Effective mass along ∇y from the ground state's density, in a rectangular lattice with plane group p2mg

In the infinite continuum, H = −∇² + (∇²√ρ)/√ρ has ground state √ρ, where

ρ = 1 − 0.6 C₁ − 0.6 C₂
C₁ = sin x sin y
C₂ = cos 2x cos y

The coordinates are the phases of the reciprocal basis vectors, in which ∇² = ∂x² + 2∂y². For small k along ∇y the lowest band is φ|k|². Bound φ = m/m*, which is also a mean-field condensate's superfluid fraction at this density.

Bounds are rounded outwards (lower ones down, upper ones up). Percentages come from the printed numbers.

For periodic u, the state √ρ exp(iκ(y + u)) has energy κ²J, where J = ⟨ρ|∇(y + u)|²⟩ is a mean over the cell. The best u is exact to order κ², so φ = min J/2. Subdividing the cell proves 0.15 ≤ ρ ≤ 1.85, so φ ≥ 0.15. By Cauchy–Schwarz, any conserved current also gives a lower bound. A uniform one gives φ ≥ 1/⟨1/ρ⟩ ≥ 0.76, and straight streamlines (Leggett) the mean of each line's harmonic mean, φ ≥ 0.79. At fixed y, ρ averages to 1, so no u(y) improves on φ ≤ 1.

Any u has a residual r = ∇·ρ∇(y + u), and correcting it would lower J by exactly ⟨r (−∇·ρ∇)⁻¹ r⟩. Replacing ρ there by its extremes puts the minimum between J − R/0.15 and J − R/1.85, where R = ⟨r (−∇²)⁻¹ r⟩. These nine waves are needed, with −∇²f = tf:

wave | t | mean square
f₁ = sin x cos y | 3 | 1/4
f₂ = cos 2x sin y | 6 | 1/4
f₃ = sin x | 1 | 1/2
f₄ = sin 2y | 8 | 1/2
f₅ = sin 3x | 9 | 1/2
f₆ = sin x cos 2y | 9 | 1/4
f₇ = cos 2x sin 2y | 12 | 1/4
f₈ = sin 3x cos 2y | 17 | 1/4
f₉ = cos 4x sin 2y | 24 | 1/4

∇y·∇C₁ = 2 f₁ and ∇y·∇C₂ = −2 f₂. So u = 0 has r = −1.2 f₁ + 1.2 f₂ and R = 1.2²×(1/4)/3 + 1.2²×(1/4)/6 ≈ 0.1800, giving 0.40 ≤ φ ≤ 0.96, which gains nothing from below. Next vary u in f₁ and f₂.

−∇·(C₁∇f₁) = f₄ − (3/2) f₇
−∇·(C₂∇f₁) = (1/4) f₃ + (3/4) f₅ − (3/4) f₆ + (7/4) f₈
−∇·(C₁∇f₂) = −(1/2) f₃ + (3/2) f₅ + (3/2) f₆ − (5/2) f₈
−∇·(C₂∇f₂) = f₄ + 3 f₉

With coefficients c₁ and c₂, J = 2 + 0.6 c₁ − 0.6 c₂ + 0.75 c₁² + 1.5 c₂². Near its minimum, u = −0.4 f₁ + 0.2 f₂ has J ≈ 1.8200 and
r = −0.12 f₃ − 0.12 f₄ + 0.36 f₆ + 0.36 f₇ − 0.72 f₈ + 0.36 f₉.
Then R ≈ 0.0234 (its largest parts being 33% from f₈, 31% from f₃ and 15% from f₆), so 0.832 ≤ φ ≤ 0.904. The best u has the symmetry of ∇y·∇ρ, and all such waves up to a cutoff give:

symmetrized waves in u | J/2 ≤ | φ ≥ | φ ≤ | width/(1 − φ) | time
4 with t ≤ 6 | 0.907 | 0.846 | 0.902 | 53% | 1 ms
9 with t ≤ 12 | 0.903 | 0.863 | 0.900 | 35% | 5 ms
21 with t ≤ 33 | 0.8957 | 0.8910 | 0.8953 | 4.1% | 1 ms
49 with t ≤ 81 | 0.89466 | 0.89454 | 0.89465 | 0.10% | 1 ms
109 with t ≤ 187 | 0.8946237 | 0.8946214 | 0.8946235 | 0.0020% | 7 ms

So 1.1177886 ≤ m*/m ≤ 1.1177913. Second order in ρ − 1 gives 1 − 0.1800/2, which is provably too high, by about 15% of 1 − φ. Along ∇x, φ lies in [0.898, 0.899], so that direction is lighter.

Changing the modulation gives:

ρ | second order | certified φ
1 − 0.3 C₁ − 0.3 C₂ | 0.978 | [0.976, 0.977]
1 − 0.6 C₂ | 0.970 | [0.968, 0.969]
1 − 0.6 C₁ | 0.940 | [0.936, 0.937]